Gap of a valence-bond solid of spins 3/2 and 1

An infinite chain repeats the sites A, B, C, D, E, of spins 3/2, 1, 1, 1, 3/2. H = Σhᵢ has P(5/2) on AB, P(2) on BC, P(2) on CD, P(5/2) on DE and P(2) + 3P(3) on EA, where P(J) projects two neighbours on total spin J. Bound the bulk gap Δ.

All bounds are rounded outwards (lower ones down, upper ones up). The percentage width comes from the printed bounds, as does the percentage after “at least”, which is rounded down.

The ground state Ω has n = 1, 1, 1, 1, 2 spin-½ singlets on AB, BC, CD, DE, EA, which caps J at 3/2, 1, 1, 3/2, 1, and is unique by the AKLT argument. With x = Sᵢ·Sᵢ₊₁:
AB, DE: J = 1/2, 3/2, 5/2 has x = −5/2, −1, 3/2, so h = (2x + 5)(x + 1)/20
BC, CD: J = 0, 1, 2 has x = −2, −1, 1, so h = (x + 2)(x + 1)/6
EA: J = 0, 1, 2, 3 has x = −15/4, −11/4, −3/4, 9/4, so h = −(4x + 15)(4x + 11)(4x − 27)/2880

Upper bounds. The single mode ΣuᵢSᵢᶻΩ is orthogonal to Ω. Sᵢᶻ raises a bond's total spin J by at most 1, so the bond costs K|uᵢ − uᵢ₊₁|², with K the product of the top J's probability, the mean squared matrix element and the first penalty. Correlations are ⟨SᵢᶻSⱼᶻ⟩ = (Sᵢ+1)(Sⱼ+1)/3 times −n/(n+2) for each bond between.
bond | J: probability | squared element | K | −n/(n+2)
AB | 1/2: 4/9, 3/2: 5/9 | 3/2 → 5/2: 3/10 | 1/6 | −1/3
BC | 0: 1/3, 1: 2/3 | 1 → 2: 5/18 | 5/27 | −1/3
CD | 0: 1/3, 1: 2/3 | 1 → 2: 5/18 | 5/27 | −1/3
DE | 1/2: 4/9, 3/2: 5/9 | 3/2 → 5/2: 3/10 | 1/6 | −1/3
EA | 0: 3/8, 1: 5/8 | 1 → 2: 2/3 | 5/12 | −1/2
For uᵢ = (−1)ⁱ a cell has energy 121/27 and squared norm 6728/483, so Δ ≤ 0.322. Multiplying uᵢ by 1, 2, 0, 2, 1 on A, B, C, D, E changes these to 166/27 and 9374/483, so Δ ≤ 0.317. Optimizing a plane wave that alters Ω's matrix-product tensors on 1, 2, 3, 4 sites (13, 42, 124, 372 parameters, 0.4 s) gives Δ ≤ 0.317, 0.2926, 0.29186, 0.29180 at a phase per cell of π. On 3 sites, waves with Sᶻ = 0, 1, 2 give 0.29186, 0.29186, 0.720.

On three sites the penalized spins of the two bonds overlap by 6j symbols. The lowest sectors of h₁ + h₂ with several states in which both bonds can be penalized:
sites | total spin | bond spins | overlaps | least nonzero level
ABC | 3/2 | 5/2 × 2 | [[√5/10]] | 20E² − 40E + 19 = 0, E = (10 − √5)/10
ABC | 5/2 | 5/2 × 2 | [[√30/10]] | 10E² − 20E + 7 = 0, E = (10 − √30)/10
BCD | 1 | 2 × 2 | [[1/6]] | 5/6
BCD | 2 | 2 × 2 | [[1/2]] | 1/2
DEA | 1 | 5/2 × 2 | [[√5/10]] | 20E² − 40E + 19 = 0, E = (10 − √5)/10
DEA | 2 | 5/2 × 2,3 | [[√35/10,√2/10]] | 100E³ − 500E² + 659E − 189 = 0, E = 0.3968
DEA | 3 | 5/2 × 2,3 | [[2√5/5,√5/5]] | 5E² − 25E + 28 = 0, E = (25 − √65)/10
CDE has the same least levels as ABC.
EAB has the same least levels as DEA.
Over all sectors, listed or not, the nonzero levels are at least 0.4522 on ABC and CDE; 1/2 on BCD; 0.3967 on DEA and EAB. As H² ≥ Σ(hᵢ + hᵢ₊₁)² − Σhᵢ², and h² is at most its largest weight times h, H² ≥ γH holds with γ, set by EA, equal to 0.3967 + 0.3967 − 3, which is not positive.

Lower bounds. Let εₘ be the least nonzero level of m consecutive terms with open ends. Terms more than 1 apart commute, so their products are ≥ 0, and ‖h‖ ≤ 3. Squaring the block and adding its translates, as Knabe did, then gives Δ ≥ (mεₘ − 3)/(m − 1), which no length below makes positive. More flexibly, a semidefinite program makes Σᵢⱼhᵢhⱼ/(m − |i − j|) − γΣhᵢ/m + Y⊗1 − 1⊗Y ≥ 0 on the block, where Y acts on the excited states of m − 1 terms, within each total spin. Over all translates Y cancels and only distant products are missing, so H² ≥ γH and Δ ≥ γ.
m | largest matrix | εₘ ≥ | its total spin and sites | unknowns in Y | γ | seconds
2 | 3 | 0.3967 | 2, DEA | 6 | fails (≈ −0.13) | 0.04
3 | 8 | 0.3399 | 2, DEAB | 49 | 0.231 | 0.2
4 | 21 | 0.3262 | 2, CDEAB | 382 | 0.2887 | 0.4
5 | 66 | 0.3237 | 2, CDEABC | 3099 | 0.29126 | 8
6 | 220 | 0.3183 | 2, BCDEABC | – | not run | 0.4

What mattered at m = 4. Each version of that inequality is limited by a worst block state (uncertified), whose products at distance 0, 1, … add up to about the best γ, in units of its energy. With Y = 0 it has 16, 34, 34, 16% of its energy on successive terms (averaged over degenerate states), whereas Y forces equal shares, on average over where the block starts.
version | % of its energy in the leading parts of h | products by distance | γ
Y = 0 | EA(2): 40, AB(5/2): 25, DE(5/2): 25, BC(2): 5, the rest: 5 | 1.006, −0.955, 0.085, 0.001 | 0.136
no products beyond distance 1 | EA(2): 28, AB(5/2): 23, DE(5/2): 23, BC(2): 13, the rest: 13 | 1.007, −0.903 | 0.104
full | EA(2): 28, AB(5/2): 22, DE(5/2): 22, BC(2): 14, the rest: 14 | 1.003, −0.791, 0.075, 0.001 | 0.2887

So 0.29126 ≤ Δ ≤ 0.29180, a width of 0.19% of the upper bound. The bound from the best explicit u above is too high by at least 8.6%.